Weighted Anderson clusters for a spin-½ Heisenberg strip with three sites, one square and two pentagons per cell

Each cell n ∈ ℤ has spins aₙ, bₙ and cₙ of length ½ (ħ = 1), and

H = Σₙ [0.5 (aₙ·bₙ + bₙ·cₙ₊₁ + cₙ·bₙ₊₁) + aₙ·aₙ₊₁ + bₙ·cₙ].

Bound the ground-state energy per cell, e, by sharing each coupling among its copies in a finite cluster, equally and then optimally.

Gaps come from the printed, rounded bounds.

If the translates of K add up to H, then e is at least K's lowest level. All bounds are verified and rounded outwards. On the consecutive sites a₁, b₁, c₁, a₂, b₂, c₂ (written a₁…c₂), equal shares give

K = (1/4) (a₁·b₁ + a₂·b₂) + a₁·a₂ + (1/2) (b₁·c₁ + b₂·c₂ + b₁·c₂ + c₁·b₂).

The sectors of K begin at −(6 + √65)/8 ≈ −1.758 for total spin 0 (5 multiplets), −1.260 for 1 (9), −0.280 for 2 (5) and 0.875 for 3 (1). So e ≥ −1.758.

On c₁…c₃, equal shares give

K = (1/4) (a₂·b₂ + a₃·b₃ + c₁·b₂ + c₂·b₃) + a₂·a₃ + (1/2) (b₂·c₂ + b₃·c₃ + b₂·c₃).

The sectors of K begin at −1.672 for total spin ½ (14 multiplets), −1.230 for 3/2 (14), −0.288 for 5/2 (6) and 0.875 for 7/2 (1). So e ≥ −1.672.

The lowest multiplet has ⟨a₂·b₂⟩ = −0.032 and ⟨a₃·b₃⟩ = −0.038; ⟨b₂·c₂⟩ = −0.562 and ⟨b₃·c₃⟩ = −0.597; ⟨c₁·b₂⟩ = −0.21 and ⟨c₂·b₃⟩ = −0.37. To first order, moving part of a positive coupling to a copy with a higher mean raises the level. Optimizing and rounding gives

K = 0.3 a₂·b₂ + 0.2 a₃·b₃ + a₂·a₃ + 0.9 b₂·c₂ + 0.1 b₃·c₃ + 0.5 b₂·c₃ + 0.5 c₁·b₂.

The sectors of K begin at −1.6443 for total spin ½, −1.579 for 3/2, −0.577 for 5/2 and 0.875 for 7/2. So e ≥ −1.645.

Matrix-product states of bond dimension χ give e ≤ −1.052 (χ = 2), −1.245 (χ = 4), −1.300 (χ = 8), −1.314 (χ = 16) and −1.317 (χ = 32 to 48). For 12 of the 24 clusters tried, picked by their results, the table has the lower bound with equal shares, that level's total spin, and the bound with optimized shares. A gap is the distance to −1.317 as a fraction of |e| ≈ 1.317.

cluster | spins | states | equal shares | total spin | gap | optimized | gap | time
a₁…c₂ | 6 | 64 | −1.758 | 0 | 33% | −1.758 | 33% | 0.02 s
a₁…a₃ | 7 | 128 | −1.517 | ½ | 15% | −1.516 | 15% | 0.03 s
a₁…b₃ | 8 | 256 | −1.508 | 0 | 15% | −1.405 | 6.7% | 0.1 s
a₁…c₃ | 9 | 512 | −1.443 | ½ | 9.6% | −1.403 | 6.5% | 0.1 s
a₁…a₄ | 10 | 1024 | −1.476 | 0 | 12% | −1.400 | 6.3% | 0.4 s
b₁…b₄ | 10 | 1024 | −1.484 | 0 | 13% | −1.390 | 5.5% | 0.2 s
c₁…c₄ | 10 | 1024 | −1.417 | 1 | 7.6% | −1.391 | 5.6% | 0.3 s
a₁…b₄ | 11 | 2048 | −1.444 | ½ | 9.6% | −1.383 | 5.0% | 0.4 s
a₁…c₄ | 12 | 4096 | −1.451 | 0 | 10% | −1.381 | 4.9% | 1 s
c₁…c₅ | 13 | 8192 | −1.431 | ½ | 8.7% | −1.378 | 4.6% | 2 s
a₁…b₅ | 14 | 16384 | −1.415 | 0 | 7.4% | −1.348 | 2.4% | 3 s
c₁…a₆ | 14 | 16384 | −1.383 | 1 | 5.0% | −1.349 | 2.4% | 4 s

So −1.348 ≤ e ≤ −1.317. The lower bound comes from the row a₁…b₅, by a separate certificate that is not printed. Optimized, a₁…c₄ already beats the −1.383 of 14 spins with equal shares. On a₁…b₄ optimizing gains 0.061. With the rest kept equal, reweighting aₙ·bₙ, bₙ·cₙ₊₁ and cₙ·bₙ₊₁ alone recovers 9% of the unrounded gain; aₙ·aₙ₊₁ and bₙ·cₙ alone, 62% (separate gains need not add up).

On a₁…b₅, the rounded shares below, listed from left to right, prove e ≥ −1.349. This cluster's −1.348 in the table above uses the shares before rounding. At the optimum, some state of the lowest level gives all copies of a term one mean. The means are uncertified.

term | copies' means at equal shares | new shares | common mean at the optimum | trial state
aₙ·bₙ | −0.08, −0.02, −0.11, 0.01, −0.51 | 0.02, 0.14, 0.21, 0.12, 0.01 | −0.073 | −0.064
aₙ·aₙ₊₁ | −0.63, −0.32, −0.49, −0.45 | 0.16, 0.34, 0.34, 0.16 | −0.459 | −0.437
bₙ·cₙ | −0.66, −0.60, −0.58, −0.63 | 0.01, 0.31, 0.47, 0.21 | −0.623 | −0.635
bₙ·cₙ₊₁ | −0.27, −0.25, −0.28 | 0.11, 0.16, 0.23 | −0.230 | −0.214
cₙ·bₙ₊₁ | −0.27, −0.24, −0.29, −0.17 | 0.06, 0.23, 0.11, 0.1 | −0.227 | −0.214

Periodic rings have the uncertified energies per cell −1.1631 for 3 cells (above [−1.348, −1.317]), −1.3788 for 4 (below) and −1.2573 for 5 (above).

With coupling J on aₙ·bₙ, bₙ·cₙ₊₁ and cₙ·bₙ₊₁, the cluster c₁…c₃ has these rounded best shares. The upper bounds use χ ≤ 16.

J | equal-share bound | shares of aₙ·bₙ | bₙ·cₙ | cₙ·bₙ₊₁ | e ≥ | e ≤
0.25 | −1.541 | 0.15, 0.1 | 0.9, 0.1 | 0.25, 0 | −1.533 | −1.222
0.75 | −1.878 | 0.5, 0.25 | 0.9, 0.1 | 0.7, 0.05 | −1.821 | −1.458
1 | −2.130 | 0.6, 0.4 | 0.95, 0.05 | 0.95, 0.05 | −2.030 | −1.638
1.5 | −2.705 | 1, 0.5 | 0.9, 0.1 | 1.4, 0.1 | −2.516 | −2.082